Slowest relaxation of a stirred mixture of 3 species

N particles react by
2A ⇌ A + C, k = 1 forward, 3 back
2A ⇌ 2B, k = 1 forward, 9 back
2A ⇌ 2C, k = 1 forward, 9 back
A + B ⇌ 2B, k = 2 forward, 6 back
A + B ⇌ 2C, k = 1 forward, 3 back
at rates k·nn′/N, or k·n(n − 1)/N for like reactants. Bound the master equation's least nonzero decay rate Δ, over all compositions, as N → ∞.

All bounds are rounded outwards (lower ones down, upper ones up). The percentage width comes from the printed bounds.

Write dp/dt = −Hp/N. Detailed balance holds at A:B:C = 3:1:1, so H is similar to a sum of positive terms hᵢⱼ, one for each pair of particles. Two particles: H = [[6,0,−3,−18,−18], [0,3,0,−12,−6], [−2,0,3,0,0], [−2,−2,0,30,0], [−2,−1,0,0,24]] on AA,AB,AC,BB,CC; and H = 0 on any other pair. So a pair term has norm at most 32.617.

Upper bounds. The fractions obey a′ = −5a² − 3ab + 3ac + 24b² + 21c², b′ = 2a² + ab − 24b² + 3c², c′ = 3a² + 2ab − 3ac − 24c². Near an equilibrium, linear observables are eigenfunctions up to an error of order 1/√N, so each nonzero eigenvalue x of the linearized dynamics is at least Δ. Its matrix is minus the Jacobian. For example, by composition A:B:C,
3:1:1 has [[30,−39,−51], [−13,45,−6], [−17,−6,57]]/5, x(5x² − 132x + 843) = 0, so Δ ≤ (66 − √141)/5 ≤ 10.826.

Lower bounds. H² sums products of pair terms that coincide (≥ 0), share one particle (T) or are disjoint (R ≥ 0). If T + tR ≥ κH for n particles and some fixed t, averaging over the n-subsets of N particles gives T + tR(n − 3)/(N − 3) ≥ κH(N − 2)/(n − 2). For large N the left side is at most H², so Δ ≥ κ/(n − 2). For n = 3, κ is the least generalized eigenvalue away from the zero mode. On the class of connected states on which H acts:
AAA,AAB,AAC,ABB,ABC,ACC,BBB,BBC,BCC,CCC: H = [[18,0,−6,−18,0,−18,0,0,0,0], [0,12,0,−12,−3,−6,−54,0,−18,0], [−6,0,12,0,0,−6,0,−18,0,−54], [−6,−4,0,36,0,0,−36,0,−6,0], [0,−2,0,0,6,0,0,−12,0,−18], [−6,−2,−2,0,0,30,0,0,0,0], [0,−2,0,−4,0,0,90,0,0,0], [0,0,−2,0,−2,0,0,30,0,0], [0,−2,0,−2,0,0,0,0,24,0], [0,0,−2,0,−1,0,0,0,0,72]], T = [[234,0,−90,−324,0,−288,648,108,108,324], [0,162,12,−36,−27,−90,−3132,36,−36,54], [−90,12,192,72,36,−126,0,−108,0,−2916], [−108,−12,24,570,12,84,−3132,0,−126,0], [0,−18,24,24,30,12,0,−36,0,−918], [−96,−30,−42,84,6,384,108,0,36,0], [24,−116,0,−348,0,12,5472,0,12,0], [12,4,−12,0,−6,0,0,0,0,0], [12,−4,0,−42,0,12,36,0,6,0], [12,2,−108,0,−51,0,0,0,0,3456]], κ = −2.892
That proves nothing.

Lower bounds on Δ as n grows. Knabe's version uses only the n-particle gap ε and the pair term's norm, and the other columns are κ/(n − 2):
n | largest matrix | gap ε of H ≥ | Knabe (ε − 32.617)/(n − 2) | t = 0 | t = 1 | t = 100 | seconds
3 | 10 | 5.063 | none | fails (≈ −2.9) | fails (≈ −2.9) | fails (≈ −2.9) | 0.01
4 | 15 | 10.63 | none | fails (≈ −0.27) | 1.76 | 9.31 | 0.02
5 | 21 | 17.11 | none | 1.34 | 3.00 | 10.58 | 0.03
7 | 36 | 34.02 | 0.2806 | 1.90 | 4.71 | 10.732 | 0.03
10 | 66 | 68.67 | 4.50 | 2.27 | 6.64 | 10.777 | 0.04
15 | 136 | 133.3 | 7.74 | 2.54 | 8.43 | 10.798 | 0.08
25 | 351 | 245.1 | 9.23 | 2.76 | 9.56 | 10.811 | 0.5

So 10.811 ≤ Δ ≤ 10.826, a width of 0.14% of the upper bound. A worst state (uncertified) at n = 25, t = 100 has mean composition 58:22:20%, against 60:20:20% for the best equilibrium above.